Is there a gap in a qutrit chain with the moves 120 ↔ 211 and 202 ↔ 212?

Each site of an infinite chain has the states |0⟩, |1⟩, |2⟩, and H = Σhᵢ, where hᵢ acts on 3 consecutive sites as P₁ + P₂ + P₃, with orthogonal projectors on
P₁: |120⟩ − |211⟩
P₂: |202⟩ − 2|212⟩
P₃: |121⟩
Bound Δ, the infimum of the positive spectrum over all finite defects and domain walls between zero-energy states.

All bounds are rounded outwards (lower ones down, upper ones up). The percentage width comes from the printed bounds.

The moves conserve the count N(2). Up to period 3, the repeating patterns on which no term acts are 0, 1, 2, 01, 001, 002, 011 and 021.

Upper bounds. H maps a finite defect in such patterns only to other shapes and positions of it, and any positive level among these is at least Δ. A search of thousands of defects for low levels gave these examples:
- …222 021 000… and …222 121 000… form a closed class, which stays in place. On it 5H = [[1,−2], [−2,9]]. Here the lowest level is (5 − 2√5)/5 ≤ 0.1056.
- …000 120 222…, …000 211 222… and …000 121 222… form a closed class, which stays in place. On it 10H = [[7,−5,−4], [−5,5,0], [−4,0,18]]. Here the lowest level is (10 − 3√10)/10 ≤ 0.05132.
- …222 11 222…, …222 120 222…, …222 020 222…, …222 121 222… and …222 021 222… form a closed class, which stays in place. On it 10H = [[5,−5,0,0,0], [−5,15,−4,−4,0], [0,−4,4,0,−4], [0,−4,0,26,−4], [0,0,−4,−4,10]]. Here the lowest level is at most 0.0208720.

On 4 sites, h₁+h₂ splits the strings on which it acts into connected classes:
0120 0211 (and 5 more with this spectrum): [[1,−1], [−1,1]]/2, eigenvalues 0, 1
0121 (and 2 more with this spectrum): 1
1120 1211: [[1,−1], [−1,3]]/2, characteristic polynomial 2x² − 4x + 1, eigenvalues (2 − √2)/2, (2 + √2)/2
1202 1212 2112: [[7,−4,−5], [−4,18,0], [−5,0,5]]/10, characteristic polynomial (x − 1)(10x² − 20x + 1), eigenvalues (10 − 3√10)/10, 1, (10 + 3√10)/10
2020 2120 2211: [[2,−4,0], [−4,13,−5], [0,−5,5]]/10, characteristic polynomial x(5x² − 10x + 3), eigenvalues 0, (5 − √10)/5, (5 + √10)/5
2021 2121: [[1,−2], [−2,9]]/5, characteristic polynomial 5x² − 10x + 1, eigenvalues (5 − 2√5)/5, (5 + 2√5)/5

On 5 sites, h₁+h₂+h₃ has these lowest classes:
01120 01211 (and 3 more with this spectrum): [[1,−1], [−1,3]]/2, characteristic polynomial 2x² − 4x + 1, eigenvalues (2 − √2)/2, (2 + √2)/2
01202 01212 02112 (and 1 more with this spectrum): [[7,−4,−5], [−4,18,0], [−5,0,5]]/10, characteristic polynomial (x − 1)(10x² − 20x + 1), eigenvalues (10 − 3√10)/10, 1, (10 + 3√10)/10
02021 02121 (and 2 more with this spectrum): [[1,−2], [−2,9]]/5, characteristic polynomial 5x² − 10x + 1, eigenvalues (5 − 2√5)/5, (5 + 2√5)/5
12020 12120 12211 20120 20211 21120 21211: [[7,−4,0,0,0,−5,0], [−4,23,−5,0,0,0,0], [0,−5,5,0,0,0,0], [0,0,0,5,−5,0,0], [0,0,0,−5,7,0,−4], [−5,0,0,0,0,10,−5], [0,0,0,0,−4,−5,23]]/10, characteristic polynomial 400x⁷ − 3200x⁶ + 9660x⁵ − 13800x⁴ + 9696x³ − 3152x² + 411x − 14, eigenvalues 0.0513, 0.209, 0.403, 1.01, …
20202 20212 21202 21212 22112: [[4,−4,−4,0,0], [−4,10,0,−4,0], [−4,0,15,−4,−5], [0,−4,−4,26,0], [0,0,−5,0,5]]/10, characteristic polynomial 50x⁵ − 300x⁴ + 595x³ − 452x² + 105x − 2, eigenvalues 0.0209, 0.366, 1.10, 1.67, …

Lower bounds. Let εₘ be the least nonzero level of m consecutive terms with open ends. Terms more than 2 apart commute, so their products are ≥ 0, and ‖h‖ ≤ 1. Squaring the block and adding its translates, as Knabe did, then gives Δ ≥ (mεₘ − 2²)/(m − 2), which no length below makes positive. More flexibly, a semidefinite program makes Σᵢⱼhᵢhⱼ/(m − |i − j|) − γΣhᵢ/m + Y⊗1 − 1⊗Y ≥ 0 on the block, where Y acts on the excited states of m − 1 terms, within each class of strings that they connect. Over all translates Y cancels and only distant products are missing, so H² ≥ γH and Δ ≥ γ.
m | largest matrix | εₘ ≥ | in the class of | unknowns in Y | γ | seconds
3 | 7 | 0.0208 | 20202 | 24 | fails (≈ −0.22) | 0.06
4 | 11 | 0.0208 | 020202 | 130 | fails (≈ −0.026) | 0.2
5 | 26 | 0.0208 | 0020202 | 606 | 0.02034 | 3
6 | 44 | 0.0208 | 00020202 | 2691 | 0.0208719 | 15

What mattered at m = 5. Each version of that inequality is limited by a worst block state (uncertified), whose products at distance 0, 1, … add up to about the best γ, in units of its energy. With Y = 0 it has 4, 33, 32, 17, 14% of its energy on successive terms (averaged over degenerate states), whereas Y forces equal shares.
version | % of its energy in the leading parts of h | products by distance | γ
Y = 0 | P₂: 44, P₁: 39, P₃: 17 | 1.000, −0.379, −1.058, 0.026, ≈0 | none
no products beyond distance 2 | P₃: 44, P₁: 33, P₂: 23 | 1.000, −0.696, −0.331 | none
full | P₃: 55, P₂: 34, P₁: 11 | 1.0000, −1.0767, 0.0920, 0.0051, ≈0 | 0.02034

So 0.0208719 ≤ Δ ≤ 0.0208720, a width of under 0.001% of the upper bound.